Rydberg blockade on a 14-site fragment of the face-centred cubic lattice, at detuning Δ = 2

Among 14 atoms, the blockaded pairs are 1–2, 1–3, 2–4, 2–5, 2–7, 3–5, 3–6, 4–5, 4–9, 5–7, 5–9, 5–10, 6–8, 6–10, 6–11, 7–9, 8–10, 8–13, 9–12, 10–11, 10–12, 10–13, 11–13, 12–14, 13–14. No such pair may be doubly excited. In units of half the Rabi frequency, H = −Σ σˣᵢ − Δk on the allowed configurations, where k counts excited atoms and Δ = 2. Bound the lowest energy E₀.

Bounds, including those on Hψ/ψ, ⟨k⟩ and the cliques' levels, are rounded outwards (lower ones down, upper ones up). Widths come from the printed bounds.

Keeping the blockade only inside the cliques {1,3}, {2,4,5}, {6,8,10}, {7,9}, {11,13}, {12,14} enlarges the space, which can only lower the energy. Each clique is then a superatom whose drive grows as √size, with lowest level −(2 + √(4 + 4×3))/2 = −3 and −(2 + √(4 + 4×2))/2 > −2.733, so E₀ ≥ −2×3 − 4×2.733 = −16.932.

Off-diagonal elements are ≤ 0, so E₀ ≥ min Hψ/ψ for any ψ > 0 (Barta). The N(k) configurations with k excitations leave at most F(k) atoms free to be excited. Take ψ = 1.21ᵏ. Then Hψ/ψ (last column) is lowest for an excited set that leaves the most free:
k | N | such a set | its free atoms | F | −k/1.21 − 2k − 1.21F ≥
0 | 1 | {} | {1…14} | 14 | −16.94
1 | 14 | {1} | {4…14} | 11 | −16.14
2 | 66 | {4,7} | {1,3,6,8,10…14} | 9 | −16.55
3 | 130 | {1,4,7} | {6,8,10…14} | 7 | −16.95
4 | 112 | {1,4,7,12} | {6,8,11,13} | 4 | −16.15
5 | 42 | {1,4,7,8,11} | {12,14} | 2 | −16.56
6 | 6 | {1,4,6,7,12,13} | {} | 0 | −16.96
So this ψ gives E₀ ≥ −16.96. From above, ψ = 2.3ᵏ weights the rows by N×5.29ᵏ ≈ 1, 74.1, 1847, 19,245, 87,708, 173,991, 131,488. The unrounded weights give ⟨k⟩ ≥ 4.998, so E₀ ≤ −(2 + 2/2.3)⟨k⟩ ≤ −14.34.

Now let ψ be any function of k. Barta gives E₀ ≥ −16.56 if every ratio r(k) = ψ(k+1)/ψ(k) has F(k)r(k) ≤ 16.56 − 2k − k/r(k−1). Rounding each down:
  r(0) = 16.56/14 → 1.182
  r(1) = (16.56 − 2 − 1/1.182)/11 → 1.246
  r(2) = (16.56 − 4 − 2/1.246)/9 → 1.217
  r(3) = (16.56 − 6 − 3/1.217)/7 → 1.156
  r(4) = (16.56 − 8 − 4/1.156)/4 → 1.274
  r(5) = (16.56 − 10 − 5/1.274)/2 → 1.317
and finally 16.56 − 12 − 6/1.317 ≈ 0.0042 ≥ 0. This is a tridiagonal eigenproblem with squared off-diagonals (k+1)F(k) = 14, 22, 27, 28, 20, 12. Rayleigh's upper bound replaces F(k) by its mean (k+1)N(k+1)/N(k), giving 14, 2²×66/14 ≈ 18.9, 3²×130/66 ≈ 17.7, 4²×112/130 ≈ 13.8, 5²×42/112 ≈ 9.38, 6²×6/42 ≈ 5.14.

Or each excited atom brings its own factor:
atoms | neighbours | factor | true occupation ≈
1, 14 | 1: {2,3} | 1.34 | 0.40
3, 12 | 3: {1,5,6} | 1.34 | 0.39
4, 7, 8, 11 | 4: {2,5,9} | 1.32 | 0.83
2, 13 | 2: {1,4,5,7} | 1.32 | 0.01
6, 9 | 6: {3,8,10,11} | 1.32 | 0.01
5, 10 | 5: {2,3,4,7,9,10} | 0.28 | 0.002
Of the 371 configurations, none is worse than the first of these three:
  {1,5,8,11,12} excited, none free: −10 − 2/1.34 − 1/0.28 − 2/1.32 ≥ −16.580
  {1,5,6,12,13} excited, none free: −10 − 2/1.34 − 1/0.28 − 2/1.32 ≥ −16.580
  {1,4,7,10,14} excited, none free: −10 − 2/1.34 − 2/1.32 − 1/0.28 ≥ −16.580
So E₀ ≥ −16.580, against −16.96 with one factor.

Barta's and Rayleigh's bounds, each optimized separately, with parameters counted after symmetry and widths relative to the 3.1577 that driving provably gains below −12:
  ψ(k), from the two tridiagonal eigenvalues (6 parameters): [−16.5572, −14.3831], 69%
  a factor per excited atom (6 parameters): [−16.5155, −15.1477], 43%
  × a function of k (11 parameters): [−16.1249, −15.1481], 31%
  × a factor per free atom (17 parameters, 0.1 s): [−15.2187, −15.1558], 2.0%
  × second-neighbour pair factors (28 parameters): [−15.1744, −15.1564], 0.57%
  eigenvector (all 371 configurations): [−15.1578, −15.1577]

Elsewhere ψ(k) gives [−3.04, −2.85] at Δ = −4, [−8.96, −7.22] at Δ = 0 and [−120.60, −120.25] at Δ = 20. For large Δ the ends approach −6Δ − 12/Δ and −6Δ − 5.14/Δ.